A lower bound worked in full for singlet HBSi, (4e, 4o)

The model geometry, chosen for the singlet, is linear, with these bond lengths in Å: B–Si 1.90; B–H 1.20. H is the Coulomb Hamiltonian of 4 electrons in the 4 natural orbitals of a ¹A₁ CASSCF/cc-pVDZ solution, with 8 inner orbitals (6 a₁, 1 b₁, 1 b₂) kept full.

Orbitals (C2v labels; main atomic weights):
1 (a₁): σ(B–H); H 1s 47%, B 2p 36%
2 (b₁), 3 (b₂): π(B–Si); Si 3p 53%, B 2p 46%
4 (a₁): σ*(B–H); H 1s 50%, B 2s 25%

With E_pq = Σ_σ a†_pσ a_qσ, and leaving out the constant energy of the nuclei and inner orbitals, H = Σ h_pq E_pq + ½ Σ (pq|rs)(E_pq E_rs − δ_qr E_ps). The integrals below, rounded to whole millihartrees (mEh), define this finite model, whose lower bounds say nothing about the continuum. Those not related to them by permutation symmetry are zero.
h₁₁ = −1742, h₂₂ = −1128, h₃₃ = −1128, h₄₄ = −970, h₁₄ = −36
(11|11) = 623, (22|22) = 326, (33|33) = 326, (44|44) = 658, (11|22) = 270, (11|33) = 270, (11|44) = 615, (22|33) = 297, (22|44) = 278, (33|44) = 278
(12|12) = 10, (13|13) = 10, (14|14) = 149, (23|23) = 14, (24|24) = 9, (34|34) = 9
(11|14) = −49, (12|24) = 8, (13|34) = 8, (14|22) = 46, (14|33) = 46, (14|44) = −72

Enclose its lowest singlet energy E by a trial state and a certificate short enough to check.

Energy bounds are rounded outwards (lower ones down, upper ones up), and floors on eigenvalues and the certificate's constant are rounded down. Gaps come from the printed energies.

The determinant Φ with occupations |2200⟩ has E₀ = 2h₁₁ + 2h₂₂ + (11|11) + (22|22) + 4(11|22) − 2(12|12) = −3731. These orthogonal functions have its spin:
E₃₂²Φ/2, with coupling to Φ (23|23) = 14, lies −2h₂₂ + 2h₃₃ − (22|22) + (33|33) − 4(11|22) + 4(11|33) + 2(12|12) − 2(13|13) = 0 above it
E₄₁²Φ/2, with coupling to Φ (14|14) = 149, lies −2h₁₁ + 2h₄₄ − (11|11) + (44|44) − 4(11|22) + 4(22|44) + 2(12|12) − 2(24|24) = 1613 above it
E₃₁²E₄₂²Φ/4, with coupling to Φ 0
On Φ and these, H − E₀ has the lower triangle [0; 14, 0; 149, 0, 1613; 0, 149, 14, 1613]. The coefficients 1, −1, −0.09, 0.09 give E ≤ −3731 − 55.7362/2.0162 ≤ −3758.64. Full CI, which is numerically exact, gives E ≤ −3759.651, so the correlation energy E₀ − E is 28.651 mEh.

On 4 electrons, H is a sum over pairs of K = (h + h′)/3 + v, where h and h′ act on the pair's two electrons and v is their repulsion. A singlet has on average 3 singlet and 3 triplet pairs. Each costs at least K's lowest eigenvalue for its spin (the D condition). The normalized pair 11 has 2×(−1742)/3 + 623 = −538.3, and 12 has (−1742 − 1128)/3 + 270 ± 10. Here are K's blocks, as rounded lower triangles, each with a floor on its eigenvalues that was proved by exact elimination.
Singlet 11, 14, 22, 33, 44: [−538.3; −86.3, −140.0; 10.0, 11.3, −426.0; 10.0, 11.3, 14.0, −426.0; 149.0, −118.8, 9.0, 9.0, 11.3] ≥ −584.3
Singlet 12, 24: [−676.7; 42.0, −412.3] ≥ −683.3
Singlet 13, 34: [−676.7; 42.0, −412.3] ≥ −683.3
Singlet 23: −441.0
Triplet 12, 24: [−696.7; −26.0, −430.3] ≥ −699.3
Triplet 13, 34: [−696.7; −26.0, −430.3] ≥ −699.3
Triplet 14: −438.0
Triplet 23: −469.0
So E ≥ −3×683.3 − 3×699.3 = −4147.8, a gap of 1355% of the correlation energy.

Holes give the Q condition. The full shell has the Fock elements F₁₁ = −1742 + 623 + 2×270 − 10 + 2×270 − 10 + 2×615 − 149 = 1022, F₂₂ = −1128 + 326 + 2×270 − 10 + 2×297 − 14 + 2×278 − 9 = 855, F₃₃ = −1128 + 326 + 2×270 − 10 + 2×297 − 14 + 2×278 − 9 = 855, F₄₄ = −970 + 658 + 2×615 − 149 + 2×278 − 9 + 2×278 − 9 = 1863 and F₁₄ = 11, and the energy tr(h + F) = −373. Its 4 holes have −F for h and the same repulsion, and form 3 singlet and 3 triplet pairs.
Singlet 11, 14, 22, 33, 44: [−58.3; −74.5, −197.7; 10.0, 11.3, −244.0; 10.0, 11.3, 14.0, −244.0; 149.0, −107.0, 9.0, 9.0, −584.0] ≥ −640.4
Singlet 12, 24: [−345.7; 50.3, −619.0] ≥ −628.0
Singlet 13, 34: [−345.7; 50.3, −619.0] ≥ −628.0
Singlet 23: −259.0
Triplet 12, 24: [−365.7; −34.3, −637.0] ≥ −641.3
Triplet 13, 34: [−365.7; −34.3, −637.0] ≥ −641.3
Triplet 14: at least −495.7
Triplet 23: −287.0
So E ≥ −373 − 3×640.4 − 3×641.3 = −4218.1, a gap of 1600%.

Subtracting squares first does better. Let γ_pq = ⟨E_pq⟩ and Γ_pq,rs = Σ_στ ⟨a†_pσ a†_qτ a_sτ a_rσ⟩ = Γ_qp,sr = Γ_rs,pq in a real state, so that ⟨H⟩ = Σ h_pq γ_pq + ½ Σ (pr|qs) Γ_pq,rs. ‖B‖² is ⟨B†B⟩ summed over any spin components, P†_pq = a†_p↑a†_q↓ + a†_q↑a†_p↓ (one term if p = q), and σ_pq = a†_p σ a_q with Pauli's matrices.
s₁ = ‖P†₁₁ − 0.28P†₁₄ + 0.1P†₄₄‖² = 1.1668 − 1.0784γ₁₁ − 0.0884γ₄₄ + 0.616γ₁₄ + 0.5Γ₁₁,₁₁ + 0.0784Γ₁₄,₁₄ + 0.0784Γ₁₄,₄₁ + 0.005Γ₄₄,₄₄ − 0.56Γ₁₁,₁₄ + 0.1Γ₁₁,₄₄ − 0.056Γ₁₄,₄₄
s₂ = ‖σ₁₁ + 0.25σ₂₂ + 0.25σ₃₃‖² = 3γ₁₁ + 0.1875γ₂₂ + 0.1875γ₃₃ − 3Γ₁₁,₁₁ − 0.5Γ₁₂,₁₂ − Γ₁₂,₂₁ − 0.5Γ₁₃,₁₃ − Γ₁₃,₃₁ − 0.1875Γ₂₂,₂₂ − 0.125Γ₂₃,₂₃ − 0.25Γ₂₃,₃₂ − 0.1875Γ₃₃,₃₃
s₃ = ‖P†₁₄ + 0.28P†₁₁ + 0.01P†₄₄‖² = 2.0785 − 1.0784γ₁₁ − 1.0001γ₄₄ − 0.58γ₁₄ + 0.0392Γ₁₁,₁₁ + Γ₁₄,₁₄ + Γ₁₄,₄₁ + 0.00005Γ₄₄,₄₄ + 0.56Γ₁₁,₁₄ + 0.0028Γ₁₁,₄₄ + 0.02Γ₁₄,₄₄
s₄ = ‖σ₄₄ + 0.46σ₂₂ + 0.46σ₃₃ − 0.06σ₁₄‖² = 0.6348γ₂₂ + 0.6348γ₃₃ + 3.0108γ₄₄ − 0.0072Γ₁₄,₁₄ − 0.0036Γ₁₄,₄₁ − 0.6348Γ₂₂,₂₂ − 0.4232Γ₂₃,₂₃ − 0.8464Γ₂₃,₃₂ − 0.92Γ₂₄,₂₄ − 1.84Γ₂₄,₄₂ − 0.6348Γ₃₃,₃₃ − 0.92Γ₃₄,₃₄ − 1.84Γ₃₄,₄₃ − 3Γ₄₄,₄₄ + 0.1104Γ₁₂,₂₄ + 0.0552Γ₁₂,₄₂ + 0.1104Γ₁₃,₃₄ + 0.0552Γ₁₃,₄₃ + 0.36Γ₁₄,₄₄
s₅ = ‖P†₁₁ + 0.09P†₄₄ + 0.03P†₂₂‖² = 1.009 − γ₁₁ − 0.0009γ₂₂ − 0.0081γ₄₄ + 0.5Γ₁₁,₁₁ + 0.00045Γ₂₂,₂₂ + 0.00405Γ₄₄,₄₄ + 0.03Γ₁₁,₂₂ + 0.09Γ₁₁,₄₄ + 0.0027Γ₂₂,₄₄
s₆ = ‖P†₁₁ + 0.09P†₄₄ + 0.03P†₃₃‖² = 1.009 − γ₁₁ − 0.0009γ₃₃ − 0.0081γ₄₄ + 0.5Γ₁₁,₁₁ + 0.00045Γ₃₃,₃₃ + 0.00405Γ₄₄,₄₄ + 0.03Γ₁₁,₃₃ + 0.09Γ₁₁,₄₄ + 0.0027Γ₃₃,₄₄
s₇ = ‖σ₂₂ + σ₃₃ − 0.93σ₄₄ − 0.34σ₁₄‖² = 3γ₂₂ + 3γ₃₃ + 2.9415γ₄₄ − 0.2312Γ₁₄,₁₄ − 0.1156Γ₁₄,₄₁ − 3Γ₂₂,₂₂ − 2Γ₂₃,₂₃ − 4Γ₂₃,₃₂ + 1.86Γ₂₄,₂₄ + 3.72Γ₂₄,₄₂ − 3Γ₃₃,₃₃ + 1.86Γ₃₄,₃₄ + 3.72Γ₃₄,₄₃ − 2.5947Γ₄₄,₄₄ + 1.36Γ₁₂,₂₄ + 0.68Γ₁₂,₄₂ + 1.36Γ₁₃,₃₄ + 0.68Γ₁₃,₄₃ − 1.8972Γ₁₄,₄₄

In ⟨H⟩ − 307.7s₁ − 125.7s₂ − 17.4s₃ − 80s₄ − 307s₅ − 308s₆ − 5s₇, these coefficients change:
constant: −1.1668×307.7 − 2.0785×17.4 − 1.009×307 − 1.009×308 ≥ −1015.73
γ₁₁: −1742 + 1.0784×307.7 − 3×125.7 + 1.0784×17.4 + 307 + 308 ≈ −1153.51
γ₂₂: −1128 − 0.1875×125.7 − 0.6348×80 + 0.0009×307 − 3×5 ≈ −1217.08
γ₃₃: −1128 − 0.1875×125.7 − 0.6348×80 + 0.0009×308 − 3×5 ≈ −1217.08
γ₄₄: −970 + 0.0884×307.7 + 1.0001×17.4 − 3.0108×80 + 0.0081×307 + 0.0081×308 − 2.9415×5 ≈ −1175.99
γ₁₄: −72 − 0.616×307.7 + 0.58×17.4 ≈ −251.45
Γ₁₁,₁₁: 311.5 − 0.5×307.7 + 3×125.7 − 0.0392×17.4 − 0.5×307 − 0.5×308 ≈ 226.57
Γ₁₂,₁₂: 270 + 0.5×125.7 = 332.85
Γ₁₂,₂₁: 10 + 125.7 = 135.7
Γ₁₃,₁₃: 270 + 0.5×125.7 = 332.85
Γ₁₃,₃₁: 10 + 125.7 = 135.7
Γ₁₄,₁₄: 615 − 0.0784×307.7 − 17.4 + 0.0072×80 + 0.2312×5 ≈ 575.21
Γ₁₄,₄₁: 149 − 0.0784×307.7 − 17.4 + 0.0036×80 + 0.1156×5 ≈ 108.34
Γ₂₂,₂₂: 163 + 0.1875×125.7 + 0.6348×80 − 0.00045×307 + 3×5 ≈ 252.21
Γ₂₃,₂₃: 297 + 0.125×125.7 + 0.4232×80 + 2×5 ≈ 356.57
Γ₂₃,₃₂: 14 + 0.25×125.7 + 0.8464×80 + 4×5 ≈ 133.14
Γ₂₄,₂₄: 278 + 0.92×80 − 1.86×5 = 342.3
Γ₂₄,₄₂: 9 + 1.84×80 − 3.72×5 = 137.6
Γ₃₃,₃₃: 163 + 0.1875×125.7 + 0.6348×80 − 0.00045×308 + 3×5 ≈ 252.21
Γ₃₄,₃₄: 278 + 0.92×80 − 1.86×5 = 342.3
Γ₃₄,₄₃: 9 + 1.84×80 − 3.72×5 = 137.6
Γ₄₄,₄₄: 329 − 0.005×307.7 − 0.00005×17.4 + 3×80 − 0.00405×307 − 0.00405×308 + 2.5947×5 ≈ 577.94
Γ₁₁,₁₄: −98 + 0.56×307.7 − 0.56×17.4 ≈ 64.57
Γ₁₁,₂₂: 10 − 0.03×307 = 0.79
Γ₁₁,₃₃: 10 − 0.03×308 = 0.76
Γ₁₁,₄₄: 149 − 0.1×307.7 − 0.0028×17.4 − 0.09×307 − 0.09×308 ≈ 62.83
Γ₁₂,₂₄: 16 − 0.1104×80 − 1.36×5 ≈ 0.37
Γ₁₂,₄₂: 92 − 0.0552×80 − 0.68×5 ≈ 84.18
Γ₁₃,₃₄: 16 − 0.1104×80 − 1.36×5 ≈ 0.37
Γ₁₃,₄₃: 92 − 0.0552×80 − 0.68×5 ≈ 84.18
Γ₁₄,₄₄: −144 + 0.056×307.7 − 0.02×17.4 − 0.36×80 + 1.8972×5 ≈ −146.43
Γ₂₂,₄₄: 9 − 0.0027×307 ≈ 8.17
Γ₃₃,₄₄: 9 − 0.0027×308 ≈ 8.17
Sharing each, unrounded, among its equal moments gives new integrals, and a new K.
Singlet 11, 14, 22, 33, 44: [−315.87; −13.61, −92.95; 0.79, 11.31, −306.96; 0.76, 11.31, 14.00, −306.96; 62.83, −162.81, 8.17, 8.17, 371.90] ≥ −321.58
Singlet 12, 24: [−321.65; 0.37, −317.79] ≥ −321.69
Singlet 13, 34: [−321.65; 0.37, −317.79] ≥ −321.69
Singlet 23: at least −321.68
Triplet 12, 24: [−593.05; 0.00, −592.99] ≥ −593.05
Triplet 13, 34: [−593.05; 0.00, −592.99] ≥ −593.05
Triplet 14: at least −309.64
Triplet 23: at least −587.96
So E ≥ −1015.73 − 3×321.69 − 3×593.05 = −3759.95, a gap of 1.0%, and with the short trial state −3759.95 ≤ E ≤ −3758.64.

What each square buys, with the weights optimized afresh each time:
square | E ≥ with those up to it | E ≥ with all but it
s₁ | −3954.8 | −3853.7
s₂ | −3841.1 | −3886.8
s₃ | −3775.4 | −3760.1
s₄ | −3771.5 | −3771.9
s₅ | −3770.8 | −3770.8
s₆ | −3761.1 | −3770.8
s₇ | −3759.8 | −3761.1

A semidefinite program over all squares of aa, a†a† and a†a (DQG) certifies −3759.652 (exact but for rounding).